Three particles on a line with contact forces, of masses 9, 1 and 3

In the 1D continuum (ħ = 1), three particles with masses 9, 1 and 3 have
H = p₁²/18 + p₂²/2 + p₃²/6 − 3δ(x₁₂) − δ(x₁₃) − 2δ(x₂₃).
E is the bottom of the spectrum at zero total momentum. Here xᵢⱼ = xᵢ − xⱼ.

Final and intermediate bounds are rounded outwards (lower ones down, upper ones up). Percentage gaps come from the printed bounds.

1. Pairs. If the momentum k is conjugate to a separation x, the lowest level of ak² − gδ(x) is −g²/(4a). A sum of such terms is at least the sum of their minima, and repulsions can be dropped. If each particle splits its kinetic energy equally among its pairs, they get a = 5/18, 1/9, 1/3, and E ≥ −(9/(5/18) + 1/(1/9) + 4/(1/3))/4 = −13.35.

2. Better shares. Each of these momenta is conjugate to its pair's separation, and is squared using p₁ + p₂ + p₃ = 0:
k₁₂ = 0.23p₁ − 0.77p₂, k₁₂² = 0.23p₁² + 0.77p₂² − 0.1771p₃²
k₁₃ = p₁/3 − 2p₃/3, k₁₃² = p₁²/3 − 2p₂²/9 + 2p₃²/3
k₂₃ = 0.56p₂ − 0.44p₃, k₂₃² = −0.2464p₁² + 0.56p₂² + 0.44p₃²
The kinetic energy is at least 0.43k₁₂² + 0.13k₁₃² + 0.353k₂₃², term by term:
p₁²: 0.23·0.43 + (1/3)·0.13 − 0.2464·0.353 ≤ 1/18
p₂²: 0.77·0.43 − (2/9)·0.13 + 0.56·0.353 ≤ 1/2
p₃²: −0.1771·0.43 + (2/3)·0.13 + 0.44·0.353 ≤ 1/6
So E ≥ −(9/0.43 + 1/0.13 + 4/0.353)/4 ≥ −9.99.

3. Local energy. The kinks of ψ = exp(−0.15(18|x₁₂| + 15|x₁₃| + 10|x₂₃|)) cancel every δ. With the particles in a given order, ψ decays along each gap at a rate that sums the coefficients across it. Let Q = Σ (change of rate at a particle)²/(its mass). With rates in units of 0.15, Hψ/ψ = −(9/800)Q. Up to symmetry the orders are
123: rates 33, 25; Q = 33²/9 + 8² + 25²/3 = 1180/3
132: rates 33, 28; Q = 33²/9 + 5²/3 + 28² = 2740/3
213: rates 28, 25; Q = 28² + 3²/9 + 25²/3 = 2980/3
By Barta's inequality the worst order, 213, gives E ≥ −(9/800)·(2980/3) ≥ −11.18.

4. The same ψ as a trial state. An order's weight is its relative multiplicity (1 unless marked) over the product of its rates:
Σ weights = 1/825 + 1/924 + 1/700 = 43/11550 ≤ 0.0037230,
Σ weights·Q = (1180/3)/825 + (2740/3)/924 + (2980/3)/700 = 9994/3465 ≥ 2.8842,
so E ≤ −(9/800)·2.8842/0.0037230 ≤ −8.71.

Result: −9.99 ≤ E ≤ −8.71. Relative to the trial state's total binding, 8.71, the gaps are 53.3% (equal shares), 14.7% (tuned shares) and 28.4% (local energy). Orders equivalent to 213 hold 38.4% of ψ².

The same argument bounds each pair of fragments. Their largest Q add up to one of these values, each shown for one split:
23 and 1: 10² + 10²/3 = 400/3
13 and 2: 15²/9 + 15²/3 = 100
12 and 3: 18²/9 + 18² = 360
So the break-up threshold is at least −(9/800)·360 = −4.05, and the cluster is bound by at least 4.66.

Second case. Three particles with masses 3, 9 and 1 have
H = p₁²/6 + p₂²/18 + p₃²/2 − 4δ(x₁₂) − δ(x₁₃) − 2δ(x₂₃).

1. Pairs. If each particle splits its kinetic energy equally among its pairs, they get a = 1/9, 1/3, 5/18, and E ≥ −(16/(1/9) + 1/(1/3) + 4/(5/18))/4 = −40.35.

2. Better shares. Each of these momenta is conjugate to its pair's separation, and is squared using p₁ + p₂ + p₃ = 0:
k₁₂ = 3p₁/4 − p₂/4, k₁₂² = 3p₁²/4 + p₂²/4 − 3p₃²/16
k₁₃ = 0.06p₁ − 0.94p₃, k₁₃² = 0.06p₁² − 0.0564p₂² + 0.94p₃²
k₂₃ = 0.03p₂ − 0.97p₃, k₂₃² = −0.0291p₁² + 0.03p₂² + 0.97p₃²
The kinetic energy is at least 0.221k₁₂² + 0.193k₁₃² + 0.371k₂₃², term by term:
p₁²: (3/4)·0.221 + 0.06·0.193 − 0.0291·0.371 ≤ 1/6
p₂²: (1/4)·0.221 − 0.0564·0.193 + 0.03·0.371 ≤ 1/18
p₃²: −(3/16)·0.221 + 0.94·0.193 + 0.97·0.371 ≤ 1/2
So E ≥ −(16/0.221 + 1/0.193 + 4/0.371)/4 ≥ −22.10.

3. Local energy. The kinks of ψ = exp(−0.15(60|x₁₂| + 5|x₁₃| + 12|x₂₃|)) cancel every δ. With rates in units of 0.15, Hψ/ψ = −(9/800)Q. Up to symmetry the orders are
123: rates 65, 17; Q = 65²/3 + 48²/9 + 17² = 5860/3
132: rates 65, 72; Q = 65²/3 + 7² + 72²/9 = 6100/3
213: rates 72, 17; Q = 72²/9 + 55²/3 + 17² = 5620/3
By Barta's inequality the worst order, 132, gives E ≥ −(9/800)·(6100/3) = −183/8 ≥ −22.88.

4. The same ψ as a trial state.
Σ weights = 1/1105 + 1/4680 + 1/1224 = 77/39780 ≤ 0.0019357,
Σ weights·Q = (5860/3)/1105 + (6100/3)/4680 + (5620/3)/1224 ≥ 3.7326,
so E ≤ −(9/800)·3.7326/0.0019357 ≤ −21.69.

Result: −22.10 ≤ E ≤ −21.69. Relative to the trial state's total binding, 21.69, the gaps are 86.0% (equal shares), 1.9% (tuned shares) and 5.5% (local energy). Orders equivalent to 132 hold 11.0% of ψ², and those equivalent to 123, with the largest weight, hold 46.8%.

The same argument bounds each pair of fragments. Their largest Q add up to one of these values, each shown for one split:
23 and 1: 12²/9 + 12² = 160
13 and 2: 5²/3 + 5² = 100/3
12 and 3: 60²/3 + 60²/9 = 1600
So the break-up threshold is at least −(9/800)·1600 = −18, and the cluster is bound by at least 3.69.

Third case. Three particles with masses 3, 9 and 1 have
H = p₁²/6 + p₂²/18 + p₃²/2 − 2δ(x₁₂) − δ(x₁₃) − 6δ(x₂₃).

1. Pairs. If each particle splits its kinetic energy equally among its pairs, they get a = 1/9, 1/3, 5/18, and E ≥ −(4/(1/9) + 1/(1/3) + 36/(5/18))/4 = −42.15.

2. Better shares. Each of these momenta is conjugate to its pair's separation, and is squared using p₁ + p₂ + p₃ = 0:
k₁₂ = 0.9p₁ − p₂/10, k₁₂² = 0.9p₁² + p₂²/10 − 0.09p₃²
k₁₃ = p₁/2 − p₃/2, k₁₃² = p₁²/2 − p₂²/4 + p₃²/2
k₂₃ = p₂/8 − 7p₃/8, k₂₃² = −7p₁²/64 + p₂²/8 + 7p₃²/8
The kinetic energy is at least 0.184k₁₂² + 0.116k₁₃² + 0.524k₂₃², term by term:
p₁²: 0.9·0.184 + (1/2)·0.116 − (7/64)·0.524 ≤ 1/6
p₂²: 0.1·0.184 − (1/4)·0.116 + (1/8)·0.524 ≤ 1/18
p₃²: −0.09·0.184 + (1/2)·0.116 + (7/8)·0.524 ≤ 1/2
So E ≥ −(4/0.184 + 1/0.116 + 36/0.524)/4 ≥ −24.77.

3. Local energy. The kinks of ψ = exp(−0.15(30|x₁₂| + 5|x₁₃| + 36|x₂₃|)) cancel every δ. With rates in units of 0.15, Hψ/ψ = −(9/800)Q. Up to symmetry the orders are
123: rates 35, 41; Q = 35²/3 + 6²/9 + 41² = 6280/3
132: rates 35, 66; Q = 35²/3 + 31² + 66²/9 = 5560/3
213: rates 66, 41; Q = 66²/9 + 25²/3 + 41² = 7120/3
By Barta's inequality the worst order, 213, gives E ≥ −(9/800)·(7120/3) = −26.7.

4. The same ψ as a trial state.
Σ weights = 1/1435 + 1/2310 + 1/2706 = 71/47355 ≤ 0.0014994,
Σ weights·Q = (6280/3)/1435 + (5560/3)/2310 + (7120/3)/2706 ≥ 3.1381,
so E ≤ −(9/800)·3.1381/0.0014994 = −22415/952 ≤ −23.54.

Result: −24.77 ≤ E ≤ −23.54. Relative to the trial state's total binding, 23.54, the gaps are 79.1% (equal shares), 5.2% (tuned shares) and 13.4% (local energy). Orders equivalent to 213 hold 24.6% of ψ², and those equivalent to 123, with the largest weight, hold 46.5%.

The same argument bounds each pair of fragments. Their largest Q add up to one of these values, each shown for one split:
23 and 1: 36²/9 + 36² = 1440
13 and 2: 5²/3 + 5² = 100/3
12 and 3: 30²/3 + 30²/9 = 400
So the break-up threshold is at least −(9/800)·1440 = −16.2, and the cluster is bound by at least 7.34.